Temple's bound for H₅⁴⁺ as a piece of the face-centred cubic lattice

Nuclei 1–5, each of charge 1, are fixed at (0,0,1), (0,1,0), (1,0,0), (1,2,0) and (2,2,1), in units of 3/√2. An electron in ℝ³, at distances r₁, …, r₅ from them, has H = −½Δ − 1/r₁ − … − 1/r₅ in atomic units. We enclose its ground energy E from a trial function's mean ⟨H⟩ and variance σ².

Bounds are rounded outwards (lower ones down, upper ones up), and gaps come from the printed numbers. Each basis's ⟨H⟩ and Eckart's numerator are rounded up, and ρ and Eckart's denominator down.

The point group is C₁, and no two sites are equivalent. The distances, which the sums use unrounded, are
site | to 1 | to 2 | to 3 | to 4 | to 5 | others' charge/distance, summed | ⟨H⟩ in its 1s orbital
1 | 0 | 3 | 3 | 5.20 | 6 | 1.03 | −1.52
2 | 3 | 0 | 3 | 3 | 5.20 | 1.19 | −1.68
3 | 3 | 3 | 0 | 4.24 | 5.20 | 1.09 | −1.59
4 | 5.20 | 3 | 4.24 | 0 | 3 | 1.09 | −1.59
5 | 6 | 5.20 | 5.20 | 3 | 0 | 0.885 | −1.38

If ρ is at most the next level, then ⟨(H−E)(H−ρ)⟩ ≥ 0, so E ≥ ⟨H⟩ − σ²/(ρ − ⟨H⟩) once ⟨H⟩ < ρ. Birman–Schwinger with N Sturmian shells on each of the 5 sites and a bounded tail certifies these floors under the first three levels:
N | lowest | second | third | time
2 | −2.76 | −2.74 | −2.72 | 20 ms
4 | −1.93 | −1.79 | −1.72 | 50 ms
6 | −1.84 | −1.65 | −1.55 | 0.2 s
8 | −1.83 | −1.63 | −1.51 | 1.0 s
9 | −1.821 | −1.615 | −1.502 | 2.8 s
So take ρ = −1.62.

As a first trial function u, add up
4e^(−0.8r₁²);
2e^(−0.1r₂²) + 10e^(−0.8r₂²);
e^(−0.1r₃²) + 6e^(−0.8r₃²);
e^(−0.1r₄²) + 5e^(−0.8r₄²);
e^(−0.8r₅²).
With T = −½Δ and V = T − H, normalized u has ⟨T⟩ = 0.3859, ⟨V⟩ = 2.0928, ‖Tu‖² = 0.605, 2⟨Tu,Vu⟩ = 2.452 and ⟨V²⟩ = 5.159. So ⟨H⟩ is in [−1.7070, −1.7069] and σ² = ‖Hu‖² − ⟨H⟩² ≈ 0.605 − 2.452 + 5.159 − 2.914, from unrounded integrals, is at most 0.399, which gives E ≥ −1.7070 − 0.399/0.0869 ≥ −6.30.

Now give each site Gaussians with exponents 0.02×2.5ʲ, j = 0–31 for s, 1–10 for p, 1–6 for d and 2–4 for f; the interval integrals take 9.2 s. Temple uses the Ritz vector, and Lehmann's bound is Temple's maximized over the basis, which grows in j or in angular momentum, whichever gives the smaller σ². The split is the percentage of σ² within 0.12 of a site, from 0.12 to 1.2, and beyond 1.2 (uncertified).
basis | size | ⟨H⟩ | σ² ≤ | split | Temple | Lehmann | its gap/(−E)
s, j≤3 | 20 | −1.724 | 0.301 | 32/51/17 | −4.62 | −4.46 | 151%
s, j≤6 | 35 | −1.774 | 0.231 | 72/17/11 | −3.28 | −3.07 | 71%
s, j≤10 | 55 | −1.776 | 0.0781 | 51/16/33 | −2.28 | −2.24 | 26%
sp, j≤10 | 205 | −1.810 | 0.0392 | 91/2/7 | −2.02 | −2.01 | 11%
sp, j≤15 | 230 | −1.8109 | 0.00699 | 54/9/37 | −1.848 | −1.846 | 1.9%
sp, j≤20 | 255 | −1.8109 | 0.00368 | 12/18/70 | −1.831 | −1.829 | 1.0%
spd, j≤20 | 405 | −1.81261 | 0.000614 | 62/10/28 | −1.8158 | −1.8156 | 0.16%
spd, j≤25 | 430 | −1.81261 | 0.000279 | 17/22/61 | −1.8141 | −1.8139 | 0.071%
spdf, j≤25 | 535 | −1.812664 | 7.01×10⁻⁵ | 60/17/23 | −1.81303 | −1.81297 | 0.017%
spdf, j≤31 | 565 | −1.812664 | 3.39×10⁻⁵ | 17/36/47 | −1.81284 | −1.81279 | 0.0070%
In the last row Temple's bound is 3.39×10⁻⁵/0.193 ≈ 0.00018 under ⟨H⟩, and beats the Sturmian floor −1.821.

Raising the top exponent from 191 to 18626 divides σ² by 5.6 and lifts Temple's bound by 0.17, while the unrounded ⟨H⟩ moves by 7×10⁻⁶. A missing cusp costs variance in proportion to (charge × ψ)² at the site. The best ψ has |ψ| = 0.18 at {1}, |ψ| = 0.39 at {2}, |ψ| = 0.25 at {3}, |ψ| = 0.18 at {4} and |ψ| = 0.039 at {5}, which, counting every site, predicts shares of 12%, 54%, 22%, 11% and 1% (rounded to total 100%); within 0.12 of the sites, the row sp, j≤10 has 11%, 55%, 22%, 12% and <1% (rounded to total 100%).

Leaving out some of the 565 functions moves the two unrounded bounds as follows:
left out | ⟨H⟩ rises by | Lehmann falls by
j>10 | 7.0×10⁻⁶ | 0.17
exponents up to 0.05 | 2.2×10⁻⁷ | 3.0×10⁻⁶
p | 0.0027 | 0.038
d | 0.0011 | 0.010
f | 5.4×10⁻⁵ | 0.00088
those on {1} | 0.0064 | 0.010
those on {2} | 0.031 | 0.17
those on {3} | 0.012 | 0.019
those on {4} | 0.0063 | 0.0046
those on {5} | 0.00035 | 0.00075

The second level's floor from N = 2, −2.74, is under E itself and can't serve as ρ. With ρ = −1.79 from N = 4, Temple's last gap would be 0.0015 in place of 0.00018. Lehmann's method with two levels under ρ = −1.51 gives E ≥ −1.81274. Its floor for the second level, with the second Ritz value, puts that level in [−1.60288, −1.60267], which is [0.20978, 0.21007] above E. By Eckart's inequality, at most (⟨H⟩ − E)/(ρ − E) ≤ 7.6×10⁻⁵/0.192 ≤ 0.00040 of the last Ritz vector's squared norm lies outside the true state. Altogether −1.81274 ≤ E ≤ −1.812664.